Spin-polarized electrons in the n = 1 Landau level at ν = 3/5 with finite-thickness Coulomb repulsion: bounds in the thermodynamic limit

Spin-polarized electrons are restricted to the n = 1 Landau level of the infinite plane, at filling ν = 3/5. In units of the magnetic length ℓ and e²/ℓ, the potential's Fourier transform is 2πf(q)/q with f = (8 + 18 q + 12 q²)/[8(1 + 2 q)³], the level's form factor is F(q) exp(−q²/4) with F = 1 − (1/2) q², and a uniform background cancels the q = 0 term. Bound e, the least energy per particle of a translation-invariant state.

Bounds are rounded outwards (lower ones down, upper ones up). Gaps come from the printed numbers.

A full level has the exchange energy −X, with X = ½∫ f F² exp(−q²/2) dq ≈ 0.160212 (rounded up), and uniform Hartree–Fock has e₀ = −νX ≈ −0.09613. Fourier components b_G of the local filling add Σ b_G² U(G)/(2ν), where U is the direct minus the exchange potential. These periodic states (the crystals are triangular), averaged over translations, bound e from above. Each shows its first shells with |b_G| > 0.002, with U at the unrounded G, and r collects the other shells and the rounding.
Stripes of wave number 1.2, G ≈ 1.20, 2.40, 3.60: e₀ + (5/6)·[2·0.303²·(−0.277) + 2·0.094²·(−0.245) + 2·0.062²·(−0.208) + r] ≤ −0.145, with r ≈ −0.003.
Hole crystal, G ≈ 1.70, 2.95, 3.41: e₀ + (5/6)·[6·0.193²·(−0.265) + 6·0.048²·(−0.230) + 6·0.018²·(−0.215) + r] ≤ −0.14859, with r ≈ −0.00013.
Two-hole bubbles, G ≈ 1.20, 2.09, 2.41: e₀ + (5/6)·[6·0.177²·(−0.277) + 6·0.012²·(−0.253) + 6·0.042²·(−0.245) + r] ≤ −0.14925, with r ≈ −0.00887.
Three-hole bubbles, G ≈ 0.98, 1.70, 1.97: e₀ + (5/6)·[6·0.174²·(−0.261) + 6·0.019²·(−0.265) + 6·0.047²·(−0.256) + r] ≤ −0.146, with r ≈ −0.009.

The pair projector on relative angular momentum m has the Fourier transform 4π L_m(q²) exp(−q²/2), with Laguerre's L_m. A positive-definite interaction costs at least its Hartree energy less its self-energy, which for that projector is ν − (−1)^m per particle. Pairs with even m don't occur, so their energies can be changed freely, and the others can be lowered. So add any pair energies w_m with w_m ≤ 0 for odd m and P(q) = f F² + 2q Σ w_m L_m(q²) ≥ 0 for q ≥ 0. As hole pairs can't be negative, the number of pairs per particle at each odd m is also at least 2(2ν − 1)/ν = 2/3. Then e ≥ −X − (2/5) Σ_even w_m + (14/15) Σ_odd w_m.
With w₀, …, w₄ = −0.007, 0, −0.007, −0.002, 0, Σ w_m L_m(x) = −0.016 + 0.02 x − 0.013 x²/2! + 0.002 x³/3!, at x = q². An exact root count shows P ≥ 0, with local minima of 0.0015 at q ≈ 1.47 and 0.014 at q ≈ 2.69. So e ≥ −0.160212 + (−2/5)·(−0.014) + (14/15)·(−0.002) ≥ −0.15648.

The table gives the best such bound, with w_m to six places, as more m are used, so its rows are separate certificates that can beat the more coarsely rounded working above. It also describes the dual optimum (uncertified): the rings where P = 0, which carry all its structure factor, and its pairs per particle in each channel, which would be 6/5 without correlations.
m ≤ | e ≥ | gap | first rings, q | pairs, m = 1, 3, … | time
0 | −0.16022 | 21% | – | – | 40 ms
2 | −0.16022 | 21% | – | – | 0.1 s
4 | −0.15606 | 13% | 1.46, 3.01 | 0.93, 0.67 | 0.2 s
6 | −0.15594 | 13% | 1.50, 2.94, 3.65 | 0.88, 0.67, 2.34 | 0.3 s
8 | −0.15594 | 13% | 1.50, 2.94, 3.65 | 0.88, 0.67, 2.34, 1.67 | 0.3 s
12 | −0.15594 | 13% | 1.50, 2.88, 3.50 | 0.88, 0.67, 2.34, 1.38 | 0.4 s
20 | −0.15594 | 13% | 1.49, 2.84, 3.09 | 0.89, 0.67, 2.27, 1.47 | 0.6 s
32 | −0.15594 | 13% | 1.49, 2.83, 3.14 | 0.89, 0.67, 2.26, 1.49 | 1 s
So −0.15594 ≤ e ≤ −0.14925, with the lower bound from the row m ≤ 6, whose own certificate isn't printed. Gaps are shares of e₀ − (−0.14925) = 0.05312, and include the trial state's error.

Other fillings, with m ≤ 20:
ν | e ≥ | e ≤ | best state tried
1/6 | −0.14344 | −0.13747 | electron crystal
1/4 | −0.15034 | −0.14140 | electron crystal
1/3 | −0.15257 | −0.14227 | electron crystal
2/5 | −0.15380 | −0.14378 | two-electron bubbles
1/2 | −0.15538 | −0.14574 | two-electron bubbles